Slicing a valley into transverse oscillators

(a) A particle in two dimensions has H = −∇² + V with V = 3x⁴ + 2x³ + (x²/2 + 3)²y² (ħ²/2m = 1). E₀ is its lowest energy. Bound E₀ from below by solving for y at fixed x, and from above by a trial state.
(b) As in (a), with V = 3x⁴ + 4x³ + (x²/2 + 3)²y².

Bounds are rounded outwards (lower ones down, upper ones up). Gaps and percentages come from the rounded numbers as printed.

(a) At fixed x the y oscillator has energy at least x²/2 + 3. So E₀ is at least the lowest level of a particle on the line, for which now V = 3x⁴ + 2x³ + x²/2 + 3. For real W(x), integrating ‖ψ′ + Wψ‖² by parts gives H = A†A + U, with A = d/dx + W and U = V + W′ − W². As A†A ≥ 0, E₀ ≥ inf U, and a number lies under U if the difference can be written with no negative term.

With W = ax, U = 3x⁴ + 2x³ + (1/2 − a²)x² + a + 3, and inf U is largest near a = 1.10. For W = x,
  W′ = 1 and W² = x²
  U = 3x⁴ + 2x³ − x²/2 + 4
  U − 15/4 = 3x⁴ + 2x³ − x²/2 + 1/4 = 3(x + 2/3)²(x − 1/3)² + (1/2)(x + 4/9)² + 1/324 ≥ 0
so E₀ ≥ 15/4 = 3.75.

With W = bx + a, U = 3x⁴ + 2x³ + (1/2 − b²)x² − 2abx − a² + b + 3, and inf U is largest near a = 0.221 and b = 1.44. For W = 3x/2 + 1/4,
  W′ = 3/2 and W² = 9x²/4 + 3x/4 + 1/16
  U = 3x⁴ + 2x³ − 7x²/4 − 3x/4 + 71/16
  U − 4 = 3x⁴ + 2x³ − 7x²/4 − 3x/4 + 7/16 = 3(x² + x/3 − 3/8)² + x²/6 + 1/64 ≥ 0
so E₀ ≥ 4.

Upper bound, in the plane. Under ψ², let x and y be independent Gaussians with variances α and β, and means x₀ and 0. The Gaussian has ⟨H⟩ = 1/(4α) + 1/(4β) + 3x₀⁴ + 2x₀³ + 18x₀²α + 6x₀α + 9α² + β(x₀⁴/4 + 3x₀²α/2 + 3x₀² + 3α²/4 + 3α + 9), and α = 1/4, β = 1/6 and x₀ = −1/6 give E₀ ≤ 1 + 3/2 + 31/72 + 25637/15552 = 71213/15552 < 4.58.

So 4.00 ≤ E₀ ≤ 4.58, a gap of 13% of the zero-point energy (4.60). Numerically (uncertified) E₀ ≈ 4.538. On the same scale the lower bounds 3.75 and 4.00 miss it by 17% and 12%, and the upper by 0.91%. The problem on the line has its level near 4.536, so slicing causes 0.37% of the best lower bound's miss.

(b) At fixed x the y oscillator has energy at least x²/2 + 3. So E₀ is at least the lowest level of a particle on the line, for which now V = 3x⁴ + 4x³ + x²/2 + 3.

With W = ax², U = (3 − a²)x⁴ + 4x³ + x²/2 + 2ax + 3, and inf U is largest near a = −0.301. For W = −x²/2,
  W′ = −x and W² = x⁴/4
  U = 11x⁴/4 + 4x³ + x²/2 − x + 3
  U − 14/5 = 11x⁴/4 + 4x³ + x²/2 − x + 1/5 = (11/4)(x² + 8x/11 − 1/4)² + 37x²/88 + 9/320 ≥ 0
so E₀ ≥ 14/5 = 2.8.

With W = bx + a, U = 3x⁴ + 4x³ + (1/2 − b²)x² − 2abx − a² + b + 3, and inf U is largest near a = 0.626 and b = 1.16. For W = 4x/3 + 2/3,
  W′ = 4/3 and W² = 16x²/9 + 16x/9 + 4/9
  U = 3x⁴ + 4x³ − 23x²/18 − 16x/9 + 35/9
  U − 82/25 = 3x⁴ + 4x³ − 23x²/18 − 16x/9 + 137/225 = 3(x² + 2x/3 − 9/20)² + (4/45)(x + 1/8)² ≥ 0
so E₀ ≥ 82/25 = 3.28.

Upper bound, in the plane. The Gaussian has ⟨H⟩ = 1/(4α) + 1/(4β) + 3x₀⁴ + 4x₀³ + 18x₀²α + 12x₀α + 9α² + β(x₀⁴/4 + 3x₀²α/2 + 3x₀² + 3α²/4 + 3α + 9), and α = 1/4, β = 3/20 and x₀ = −2/5 give E₀ ≤ 1 + 5/3 − 967/10000 + 1241193/800000 < 4.122.

So 3.280 ≤ E₀ ≤ 4.122, a gap of 17% of the zero-point energy (5.04). Numerically (uncertified) E₀ ≈ 4.0449. On the same scale the lower bounds 2.800 and 3.280 miss it by 25% and 15%, and the upper by 1.5%. The problem on the line has its level near 4.0416, so slicing causes 0.43% of the best lower bound's miss.